Model of an ion on sidebands of two modes: sixth level of a sector

A doublet (σz = ±1, σ₊ = σ₋† = |↑⟩⟨↓|) couples to untruncated oscillators a and b. In units of a's quantum,
H = a†a + 0.75b†b + σz + 0.6(a²σ₊ + a†²σ₋) + 0.6(b†σ₊ + bσ₋).
Enclose the sixth-lowest eigenvalue E among the states that H connects to |0,0,↓⟩ (no quanta in a, none in b).

Bounds are rounded outwards (lower ones down, upper ones up). Gaps come from the printed numbers.

a²σ₊ annihilates |0,0,↓⟩, and b†σ₊ and a†²σ₋ alternately generate |0,0,↓⟩, |0,1,↑⟩, |2,1,↓⟩, |2,2,↑⟩, |4,2,↓⟩, …. In this chain d(n) = ⟨n|H|n⟩ and β(n) = ⟨n−1|H|n⟩², counting sites from 0.
|2j,j,↓⟩: d(2j) = 2j + 0.75j − 1 = 2.75j − 1, β(2j) = 0.36(2j)(2j−1).
|2j,j+1,↑⟩: d(2j+1) = 2j + 0.75(j+1) + 1 = 2.75j + 1.75, β(2j+1) = 0.36(j+1).
Thus d = −1, 1.75, 1.75, 4.5, 4.5, 7.25, 7.25, 10, … and β = 0, 0.36, 0.72, 0.72, 4.32, 1.08, 10.8, 1.44, ….

For any weight q > 0, a link can lower the energy by at most qψ(n)² + (β/q)ψ(n−1)², by a completed square. So H ≥ diag R, with R(n) = d(n) − q(n) − β(n+1)/q(n+1) and q(0) = 0. For the tail, q(2j) = 0.64(2j) and q(2j+1) = 0.4(j+1) give
R(2j) = 2.75j − 1 − 0.64(2j) − 0.9 = 1.47j − 1.9,
R(2j+1) = 2.75j + 1.75 − 0.4(j+1) − 0.5625(2j+1) = 1.225j + 0.7875.
Beyond site 14, R(n) ≥ R(15) = 9.3625 ≥ x = 5.329, so there the pivots of H − x, eliminated inwards by p(n) = d(n) − x − β(n+1)/p(n+1), are at least q(n). From q(15) = 3.2, rounding down:
p(14): 12.921 − 2.88/3.2 → 12.021
p(13): 12.921 − 65.52/12.021 → 7.47
p(12): 10.171 − 2.52/7.47 → 9.833
p(11): 10.171 − 47.52/9.833 → 5.338
p(10): 7.421 − 2.16/5.338 → 7.016
p(9): 7.421 − 32.4/7.016 → 2.802
p(8): 4.671 − 1.8/2.802 → 4.028
p(7): 4.671 − 20.16/4.028 → −0.334
p(6): 1.921 + 1.44/0.334 → 6.232
p(5): 1.921 − 10.8/6.232 → 0.188
p(4): −0.829 − 1.08/0.188 → −6.574
p(3): −0.829 + 4.32/6.574 → −0.172
p(2): −3.579 + 0.72/0.172 → 0.607
p(1): −3.579 − 0.72/0.607 → −4.766
p(0): −6.329 + 0.36/4.766 → −6.254
With five negative pivots, Sylvester's law of inertia allows at most five levels below x, so E ≥ 5.329.

Cutting the chain after site 14 can only raise each level (Ritz). At x = 5.331, rounding up:
p(14): 12.919 → 12.919
p(13): 12.919 − 65.52/12.919 → 7.848
p(12): 10.169 − 2.52/7.848 → 9.848
p(11): 10.169 − 47.52/9.848 → 5.344
p(10): 7.419 − 2.16/5.344 → 7.015
p(9): 7.419 − 32.4/7.015 → 2.801
p(8): 4.669 − 1.8/2.801 → 4.027
p(7): 4.669 − 20.16/4.027 → −0.337
p(6): 1.919 + 1.44/0.337 → 6.192
p(5): 1.919 − 10.8/6.192 → 0.175
p(4): −0.831 − 1.08/0.175 → −7.002
p(3): −0.831 + 4.32/7.002 → −0.214
p(2): −3.581 + 0.72/0.214 → −0.216
p(1): −3.581 + 0.72/0.216 → −0.247
p(0): −6.331 + 0.36/0.247 → −4.873
Six are negative, so E < 5.331.

Likewise, with more digits and enough sites to converge, for levels 1 to 7:
level | uncoupled | lower | upper
1 | −1 | −1.1372 | −1.1371
2 | 1.75 | 0.8172 | 0.8173
3 | 1.75 | 2.1027 | 2.1028
4 | 4.5 | 2.8113 | 2.8114
5 | 4.5 | 3.8323 | 3.8324
6 | 7.25 | 5.3305 | 5.3306
7 | 7.25 | 6.6679 | 6.6680
Levels 3 and 4 stay at least 0.708 apart.

Levels 5 to 7 have the mean spacing D ≈ 1.42. Each row is a separate certificate, whose pivots keep more digits than the worked ones.
last site kept | lower (pivots) | upper (chain cut there) | gap/D | time
5 | 2.51 (tail) | 7.81 | 3.7 | 3 ms
7 | 3.98 (tail) | 6.67 | 1.9 | 3 ms
9 | 5.28 | 5.51 | 0.16 | 3 ms
11 | 5.322 | 5.342 | 0.014 | 6 ms
14 | 5.330542 | 5.330578 | 2.5e-5 | 5 ms
17 | 5.330567510 | 5.330567586 | 5.4e-8 | 4 ms
(tail): set by the least R further out.

The uncertified eigenvector's largest weights are 38.8% on |8,4,↓⟩, 31.2% on |6,4,↑⟩ and 8.9% on |8,5,↑⟩, with ⟨a†a⟩ ≈ 6.92, ⟨b†b⟩ ≈ 3.98 and ⟨σz⟩ ≈ 0.044.